A Delsarte–Yudin test of a set of 9 × 12 product states as a ground state of −r on ℂP⁸

N = 108 pure states of a system with 9 levels act as classical particles. Unit vectors x and y have the distance r = √(1 − |⟨x,y⟩|²). The energy E sums −r over all 5778 pairs, and E₀ is its minimum. The candidate is the products of one each of a qutrit's 9 equiangular (Hesse) states and a qutrit's 12 stabilizer states.

Bounds are rounded outwards (lower ones down, upper ones up). Unlike other decimals, differences from a bound (also as percentages) use its printed value.

Squared overlaps multiply. Within the factors they are 1 (×1), 1/4 (×8); 1 (×1), 1/3 (×9), 0 (×2).

With t = |⟨x,y⟩|², a pair has f(t) = −(1 − t)^(1/2). The zonal polynomials of ℂP⁸ are P₁ = (9t − 1)/8, P₂ = (55t² − 20t + 1)/36, P₃ = (286t³ − 198t² + 33t − 1)/120, … Decimals are calculated from unrounded values, and then rounded.
t | partners n | f | P₁ | P₂ | P₃
0 | 18 | −1 | −1/8 | 1/36 | −1/120
1/12 | 72 | −0.9574271 | −1/32 | −41/5184 | 467/103680
1/4 | 8 | −0.8660254 | 5/32 | −1/64 | −7/1280
1/3 | 9 | −0.8164966 | 1/4 | 1/81 | −19/1620
So E/N = ½ Σ n f = −50.60571. The candidate's structure factors S_k = 1 + Σ n P_k are S₁ = 0, S₂ = 11/12, S₃ = 41/40, so it's a 1-design. Any configuration's S_k are sums of squares, and for h = Σ c_k P_k,
2E/N = 108c₀ − h(1) + Σ n (f − h) + Σ_(k≥1) c_k S_k.
A bound needs h ≤ f and c₁, c₂, … ≥ 0.

Interpolating f at its own 0, 1/12, 1/12, 1/4, 1/4, 1/3, 1/3 gives Newton coefficients −1, 0.5108747, 0.1362991, 0.08305762, 0.0656112, 0.06437685, 0.06905589, and h = −0.941177 + 0.4953305 P₁ + 0.1270588 P₂ + 0.06278164 P₃ + 0.03463455 P₄ + 0.01614765 P₅ + 0.004367533 P₆. It proves E₀/N ≥ −50.7232, and misses the candidate by (c₂S₂ + c₃S₃ + c₄S₄ + c₅S₅ + c₆S₆)/2 ≈ 0.117.

In an ideal 2-design, the 107 partners would have Σt = 11, Σt² = 7/5. Radau quadrature puts them at 0 and the root of 55t − 7, with weights 20.57, 86.43. The divided differences of f at 0, 7/55, 7/55 are
order 0: −1, −0.9341987, −0.9341987
order 1: 0.51701, 0.535218
order 2: 0.1430634
Newton's products expand as
t = 1/9 + (8/9) P₁
t(t − 7/55) = 4/495 + (104/495) P₁ + (36/55) P₂
So h = −0.9413984 + 0.4896222 P₁ + 0.0936415 P₂. The slack f − h = t(t − 7/55)² f⁽³⁾(ξ)/6 is nonnegative, like every derivative of f. Hence E₀/N ≥ (108c₀ − h(1))/2 ≈ (108 × (−0.9413984) − (−0.3581347))/2, and
−50.6565 ≤ E₀/N ≤ −50.6057.

These bounds differ by 0.0508, which is 20% of the 0.253 saved over random positions. Of the slack, 0.9% comes from t = 1/12, 2.6% from t = 1/4, 11.9% from t = 1/3 and 84.6% from S₂. The candidate is not a ground state: numerical descent reaches a verified E/N ≤ −50.6552, which is below the candidate's E/N by 0.0495, or 97% of the gap. So −50.6565 ≤ E₀/N ≤ −50.6552.

Lower degrees give −50.676 (degree 1, contacts at 0.103).